Band minimum with Raman-type spin–orbit coupling, in a square lattice with plane group p4gm

A spin-½ particle in the infinite plane has H = p² + 0.6 p₁σy + 0.2 σz + V, where p₁ and p₂ are the components of −i∇ along ∇x and across it (on the side of ∇y), and

V = 1.5 C₁ + 0.5 C₂
C₁ = cos x cos y
C₂ = sin 2x sin y − sin x sin 2y

Lengths are in units of a/2π and energies of (2πħ/a)²/2m, for a square of side a. Reciprocal vectors G = (h, j) have integer entries, and |G|² = h² + j². Bound its least energy E₁ over all Bloch vectors.

Bounds are rounded outwards (lower ones down, upper ones up), and squared distances are rounded up. Percentages come from the printed numbers.

Term by term V ≥ −(1.5×1 + 0.5×2) = −2.5, and subdividing the cell proves V ≥ v = −1.56. First bound E₀, the least energy of p² + V, whose eigenfunction is positive and so fully symmetric.

function | t = p² | mean square
f₁ = 1 | 0 | 1
f₂ = cos x cos y | 2 | 1/4
f₃ = cos 2x + cos 2y | 4 | 1
f₄ = sin 2x sin y − sin x sin 2y | 5 | 1/2
f₅ = cos 2x cos 2y | 8 | 1/4
f₆ = sin 3x sin 2y − sin 2x sin 3y | 13 | 1/2

C₁f₁ = f₂
C₂f₁ = f₄
Vf₁ = 1.5 f₂ + 0.5 f₄
C₁f₂ = (1/4) f₁ + (1/4) f₃ + (1/4) f₅
C₂f₂ = −(1/4) f₄ + (1/4) f₆
Vf₂ = 0.375 f₁ + 0.375 f₃ − 0.125 f₄ + 0.375 f₅ + 0.125 f₆

Orthogonal to f₁ and f₂, p² + V ≥ t + v ≥ 4 − 1.56 = 2.44. So E = −0.316 is a lower bound if the Schur complement of p² + V − E on f₁ and f₂ is nonnegative. Each other function lowers that by at most the product of its couplings over t + v − E, which leaves [[a, b], [b, c]], with
a = 0.316 − 0.125/3.756 ≥ 0.2827
c = 0.579 − 0.140625/2.756 − 0.0078125/3.756 − (9/256)/6.756 − 0.0078125/11.756 ≥ 0.52
|b| = |0.375 + 0.03125/3.756| ≤ 0.3834
As a > 0 and ac ≥ b², E₀ ≥ −0.316. From above, f₁ + u f₂ has energy (0.75 u + 0.5 u²)/(1 + 0.25 u²), and u = −0.67 gives E₀ ≤ −0.249. More functions give −0.2962 ≤ E₀ ≤ −0.2961.

Without V the least energy is min [p² − √(0.36 p² + 0.04)] = −0.2, so E₁ ≥ −1.760. Multiplying the minimizing spinor plane wave by that eigenfunction gives E₁ ≤ E₀ − 0.2 ≤ −0.496. Completing squares, H = (p₁ + 0.3σy)² + p₂² − 0.09 + 0.2σz + V. A gauge field, even a matrix one, can't bring the kinetic energy below that of the spinor's modulus, so this diamagnetic inequality gives E₁ ≥ E₀ − 0.09 − 0.2 ≥ −0.587. Or give a share s of p² to the spin terms and the rest to V, and add the two parts' least energies. These rows include the best of s = 0.1, 0.2, …, 0.9:

s | spin part ≥ | lattice part ≥ | E₁ ≥
0.2 | −0.473 | −0.361 | −0.834
0.4 | −0.270 | −0.456 | −0.726
0.6 | −0.217 | −0.605 | −0.822

V's symmetries that keep the two axes, with the spin turned to match and time reversed for each reflection, leave 1/4 of the zone, a quadrilateral with corners Γ = (0, 0), X = (1/2, 0), X′ = (0, 1/2) and M = (1/2, 1/2). Keep 138 spinor waves, and use H ≥ p² − 0.6 |p| − 1.76 on the rest, with |p| ≥ |G| − max |k|, in a Schur complement at energy 0.5, to get a lower matrix. Cut the domain into cells, and let μ be the lower matrix's least eigenvalue at k, which is at most the lowest band there. For any point c, μ − |k − c|² is concave in k, so its least value at the corners bounds the whole cell. With rounded entries, eight triangles give E₁ ≥ −0.527:

corners | μ there | c | squared distance to c | least difference
Γ, (0, 1/4), (1/8, 1/8) | −0.516, −0.474, −0.502 | (0.03, 0.04) | 0.003, 0.045, 0.017 | −0.519
Γ, (1/4, 0), (1/8, 1/8) | −0.516, −0.501, −0.502 | (0.09, 0) | 0.009, 0.026, 0.017 | −0.527
(0, 1/4), X′, (1/4, 1/4) | −0.474, −0.367, −0.461 | (0.1, 0.25) | 0.010, 0.073, 0.023 | −0.484
(1/8, 1/8), (0, 1/4), (1/4, 1/4) | −0.502, −0.474, −0.461 | (0.12, 0.13) | 0.001, 0.029, 0.032 | −0.503
(1/8, 1/8), (1/4, 0), (1/4, 1/4) | −0.502, −0.501, −0.461 | (0.19, 0.06) | 0.009, 0.008, 0.040 | −0.511
(1/4, 0), X, (1/4, 1/4) | −0.501, −0.438, −0.461 | (0.25, 0.05) | 0.003, 0.065, 0.040 | −0.504
(1/4, 1/4), X′, M | −0.461, −0.367, −0.362 | (0.24, 0.31) | 0.004, 0.094, 0.104 | −0.466
(1/4, 1/4), X, M | −0.461, −0.438, −0.362 | (0.38, 0.17) | 0.024, 0.044, 0.124 | −0.486

Ritz's value at Γ gives E₁ ≤ −0.515332. The slack is the distance to the best upper bound, as a share of E₀ − E₁ ≈ 0.219. Now bisect the worst cell repeatedly, each half keeping its parent's bound if that is better. Here the corner values and distances aren't rounded.

method | E₁ ≥ | slack | time
diamagnetic | −0.587 | 33% | –
sharing, s = 0.4 | −0.726 | 96% | –
two triangles | −0.576 | 28% | 42 ms
eight triangles | −0.5245 | 4.2% | 0.2 s
30 triangles | −0.515339 | 0.0032% | 0.9 s

So −0.515339 ≤ E₁ ≤ −0.515332. The spin terms gain between 1.09 and 1.10 times what they do without V. At other couplings:

spin–orbit terms times | E₀ − E₁ | without V | a near-best k
0.5 | [0.204, 0.205] | 0.200 | (0, 0)
1 | [0.219, 0.220] | 0.200 | (0, 0)
1.5 | [0.268, 0.269] | 0.252 | (0.36, 0)